Extended Bose–Hubbard model on the ladder with unequal legs at filling 1/2

Each site of the infinite ladder with unequal legs (one leg of A sites and one of B sites) holds any number of bosons, n = b†b. An A site (1/2 of all) has 2 AA bonds and 1 rung bond, and a B site has 2 BB bonds and 1 rung bond.
H = −Σ_AA K_ij − 2 Σ_BB K_ij − Σ_rung K_ij + Σ_AA n_i n_j + 2 Σ_BB n_i n_j + Σ_rung n_i n_j + Σ u_i, with K_ij = b_i†b_j + h.c. and u = 6n(n − 1), to which B sites add 8n.
Bound e, the lowest energy per site at mean density ⟨n⟩ = 1/2.

Bounds and percentage ranges are rounded outwards (lower ends down, upper ends up). Gaps and other percentages come from the printed numbers.

Anderson's bound writes H as a sum of overlapping cluster Hamiltonians h, each at least its lowest level. A chemical potential handles the density: replacing u by v = u − 3n shifts e by −1.5. Each h conserves N = Σ n, so small N can be diagonalized (levels at or near the minimum are rounded down, to certified floors). For the tail of large N, h is bounded by a sum of one-site floors, since ±K_ij ≤ n_i + n_j, and n_i n_j ≥ 0.
An AA bond has h = −K₁₂ + n₁n₂ + (1/3)(v₁ + v₂). On |1, 1⟩, |2, 0⟩ (symmetrized) it is [−1, −2; −2, 2]. For N = 0…2 the lowest levels are 0, −2.0001, −2.0001. For whole n the floor is 2n² − 4n ≥ 2n − 4 on each end, so h ≥ 2N − 8, which is at least −2 from N = 3 on.
A BB bond has h = −2K₁₂ + 2n₁n₂ + 0.4(v₁ + v₂). On |1, 1⟩, |2, 0⟩ (symmetrized) it is [6, −4; −4, 8.8]. For N = 0…2 the lowest levels are 0, −0.0001, 3.162. For whole n the floor is 2.4n² − 2.4n ≥ 0 on each end, so h ≥ 0 for all N.
A rung bond, from A to B, has h = −K₁₂ + n₁n₂ + (1/3)v₁ + 0.2v₂. On |0, 2⟩, |1, 1⟩, |2, 0⟩ it is [4.4, −√2, 0; −√2, 1, −√2; 0, −√2, 2]. For N = 0…2 the lowest levels are 0, −1.4143, −0.297. For whole n the floor is 2n² − 4n ≥ 2n − 4 on A and 1.2n² − 1.2n ≥ 2n − 2 on B, so h ≥ 2N − 6, which is at least 0 from N = 3 on.
So e ≥ 1.5 + 1/2 × (−2.0001) + 1/2 × (−0.0001) + 1/2 × (−1.4143) ≥ −0.208.

For the star of bonds around an A site, let h be 0.57u − 2.16n at the centre, plus the mean of 0.35u − 1.03n − K + n n_centre over its 2 AA neighbours, plus 0.26u − 2.02n − 0.43K + 0.94n n_centre for its rung neighbour. For N = 0…6 the lowest levels are 0, −2.486, −2.8756, −2.8757, −2.041, −0.37, 1.873. For whole n the floor is 3.42n² − 7.01n ≥ 2n − 5.59 on the centre, 1.05n² − 2.065n ≥ 2n − 3.93 on each of 2 tips and 1.56n² − 1.93n ≥ 2n − 2.37 on one tip, so h ≥ 2N − 15.82, which is at least −1.82 from N = 7 on.
For the star of bonds around a B site, let h be 0.57u − 1.62n at the centre, plus the mean of 0.17u + 0.18n − 2K + 2n n_centre over its 2 BB neighbours, plus 0.08u − 0.27n − 0.57K + 0.06n n_centre for its rung neighbour. For N = 0…5 the lowest levels are 0, −0.454, −0.4609, −0.013, 0.767, 1.956. For whole n the floor is 3.42n² − 3.05n ≥ 0.6n − 0.23 on the centre, 0.51n² − 0.74n ≥ 0.6n − 0.83 on each of 2 tips and 0.48n² − 1.32n ≥ 0.6n − 1.92 on one tip, so h ≥ 0.6N − 3.81, which is at least −0.21 from N = 6 on.
The stars add up to H with u replaced by u − 3.46n, so e ≥ 1.73 + 1/2 × (−2.8757) + 1/2 × (−0.4609) ≥ 0.061.

Trial states bound e from above. The best Gutzwiller product of one-site states that was found has probabilities P(0), P(1), … ≈ 0.152, 0.813, 0.035, <0.001, … with |⟨b⟩| = 0.59 on A, and 0.884, 0.114, 0.002, <0.001, … with |⟨b⟩| = 0.34 on B. From its unrounded amplitudes, on-site energy 0.6904, neighbours' interaction 0.4551 and hopping −0.7797 give e ≤ 0.366. Products of clusters of 2 sites, holding 1/2 of the AA bonds and 1/2 of the BB bonds, give 0.318. Matrix-product states of bond dimension 2, 4, 8 and 12 give 0.245, 0.181, 0.169 and 0.169.

In the table, a cluster's bonds first have equal weights within a class, each with its share of its ends. Then each u, n, K_ij and n_i n_j gets its own weight. The chemical potential is optimized for every entry. Sectors up to the listed N are certified one by one, on symmetric states, which hold the lowest level by Perron–Frobenius. A double star is a bond and every bond that touches it. 'With all neighbours' adds every adjacent site, and all bonds among them. A ball of radius 2 has the sites within two steps of one, and their bonds. An asterisk means that the tail's floor is reached, so a higher N could do better. Gaps from the reweighted bounds to 0.169 are relative to T = 0.821, the size of the hopping energy in the matrix-product state.
clusters | sites | N ≤ | states in the largest sector | e ≥ (equal) | e ≥ (reweighted) | gap | seconds
bonds | 2, 2, 2 | 24 | 25 | −0.208 | −0.112 | 34% | 0.3
stars | 4, 4 | 8 | 95 | 0.032 | 0.064 | 13% | 0.4
4-rings | 4 | 6 | 44 | −0.029 | −0.029 | 24% | 0.06
double stars | 6, 6, 6 | 18 | 16852 | 0.060 | 0.107 | 7.6% | 19
two 4-rings on one bond | 6 | 9 | 1036 | 0.070 | 0.089 | 9.7% | 0.3
bonds with all neighbours | 6, 6, 6 | 11 | 2240 | 0.074 | 0.114* | 6.7% | 3
balls of radius 2 | 8, 8 | 14 | 58410 | 0.108 | 0.136* | 4.0% | 47
4-rings with all neighbours | 8 | 14 | 58200 | 0.102 | 0.125 | 5.4% | 14

For the balls of radius 2, leaving the weights of n, of u or of the bonds unoptimized gives 0.131, 0.125 or 0.121. With all weights free, also making equivalent sites agree on every P(n) up to n = 4 adds nothing visible. Thus 0.136 ≤ e ≤ 0.169, and the Gutzwiller bound is too high by 23% to 29% of T.

With the hopping scaled by s, using reweighted bonds with all neighbours:
s | e ≥ | Gutzwiller e ≤ | its largest |⟨b⟩|
1/4 | 0.482 (limited by the tail) | 0.501 | 0
1/2 | 0.425 | 0.501 | 0
3/4 | 0.310 (limited by the tail) | 0.496 | 0.30
5/4 | −0.166 | 0.128 | 0.69
3/2 | −0.503 | −0.174 | 0.73
2 | −1.272 | −0.889 | 0.75
As e is concave in s, the true hopping energy at s = 1 is at least (−0.166 − 0.169)/0.25 = −1.34 and at most (0.169 − 0.31)/0.25 = −0.564.